Six quantum particles joined as a network of 8 bonds: bounds from springs

Six distinguishable particles of mass 1 move in the one-dimensional continuum at zero total momentum. They are bonded along 15, 16, 23, 24, 25, 34, 35, 56, and H = Σpᵢ²/2mᵢ + Σ_bonds v(r), with ħ = 1. Bound the ground-state energy E for v = √r and v = r⁴.

Bounds are rounded outwards (lower ones down, upper ones up), and the constants in their formulas in the safe direction; error margins can move even an exact value by one in its last digit. Percentages come from the printed numbers.

If the kinetic energy is at least Σap², with each p conjugate to its bond, then E is at least the sum of the lowest levels e(a) of ap² + v. The naive split divides each particle's 1/2m equally among its bonds. Any springs kr²/2 on the bonds give a split that wastes nothing: if their ground state has ⟨r²⟩ = (1/2)D on a bond, then a = kD²/2 and p = Σₗ⟨rₗ·r⟩pₗ/⟨r²⟩ (optimized Hall–Post). In the tables D, a and e are rounded down in turn, and sums count each bond of a row. For k = 1 the normal modes' z = ω² solve (z − 3)²(z − 4)(z² − 6z + 4) = 0, and are 0.764, 3, 3, 4, 5.24, so Σω = ΣD ≈ 8.63.
bonds | naive a | D | a
15, 56 | 1/4 + 1/8 = 3/8 | 1.094335 | 0.598784
16 | 1/4 + 1/4 = 1/2 | 1.154700 | 0.666666
23 | 1/6 + 1/6 = 1/3 | 0.999999 | 0.499999
24, 34 | 1/6 + 1/4 = 5/12 | 1.100934 | 0.606027
25, 35 | 1/6 + 1/8 = 7/24 | 1.040569 | 0.541391

For v = √r, scaling gives e(a) ≥ 1.05961 a^(1/5). The best springs obey k ∝ 1/D^(3/4), solved by iteration (0.05 s) and rounded.
bond | naive e | e at k = 1 | tuned k | D | a | e
15 (×2) | 0.8708 | 0.956313 | 0.91 | 1.14957 | 0.60128 | 0.957108
16 | 0.9224 | 0.977074 | 0.87 | 1.22859 | 0.65660 | 0.974106
23 | 0.8505 | 0.922443 | 1 | 1.01534 | 0.51545 | 0.928075
24 (×2) | 0.8894 | 0.958615 | 0.91 | 1.14532 | 0.59684 | 0.955691
25 (×2) | 0.8281 | 0.937234 | 0.97 | 1.05908 | 0.54400 | 0.938136
Summing over bonds gives E ≥ 6.9495 (naive), 7.603841 (k = 1) and 7.604051 (tuned k). Parabolas α + 0.745 kr²/2 that touch v lie above it, so envelope theory gives Σα + (1/2)Σω ≤ 5.3817 + 4.1578 × √0.745, and E ≤ 8.9705. A Gaussian with variances sD has ⟨H⟩ ≤ 1.0395/s + 6.7629 s^(1/4), so E ≤ 7.6700 at s = 0.678. Write it as exp(−ρ²/4s). Any function of this hyperradius ρ sees at most −0.83160∇² + 4.7004 √ρ in 5 dimensions, the operator that reproduces those terms, so E ≤ 7.6474. A sum of 50 Gaussians reaches 7.6272 (14 s).
Thus 7.604051 ≤ E ≤ 7.6272. Relative to the best upper bound, the three splits fall short by 8.9%, 0.31% and 0.30%, and the envelope misses by 18%. Tuning the springs closes under 1% of the gap left at k = 1.

For v = r⁴, scaling gives e(a) ≥ 1.06036 a^(2/3). The best springs obey k ∝ D, solved by iteration (0.05 s) and rounded.
bond | naive e | e at k = 1 | tuned k | D | a | e
15 (×2) | 0.5514 | 0.75329 | 0.96 | 1.113904 | 0.595575 | 0.75060
16 | 0.6679 | 0.80920 | 1 | 1.162476 | 0.675675 | 0.81647
23 | 0.5097 | 0.66798 | 0.9 | 1.039750 | 0.486486 | 0.65589
24 (×2) | 0.5915 | 0.75936 | 0.97 | 1.124275 | 0.613037 | 0.76520
25 (×2) | 0.4663 | 0.70435 | 0.93 | 1.078327 | 0.540696 | 0.70375
Summing over bonds gives E ≥ 4.3960 (naive), 5.91118 (k = 1) and 5.91146 (tuned k). Parabolas α + 1.75 kr²/2 that touch v lie below it, so envelope theory gives Σα + (1/2)Σω ≥ −1.3906 + 4.2118 × √1.75, and E ≥ 4.1810. A Gaussian with variances sD has ⟨H⟩ ≤ 1.0530/s + 29.303 s², so E ≤ 6.0306 at s = 0.262. Functions of its hyperradius see at most −0.84240∇² + 0.83723 ρ⁴ in 5 dimensions, so E ≤ 5.9759. A sum of 50 Gaussians reaches 5.9458 (2.0 s).
Thus 5.91146 ≤ E ≤ 5.9458. Relative to the best upper bound, the three splits fall short by 26%, 0.58% and 0.58%, and the envelope misses by 30%. Tuning the springs closes under 1% of the gap left at k = 1.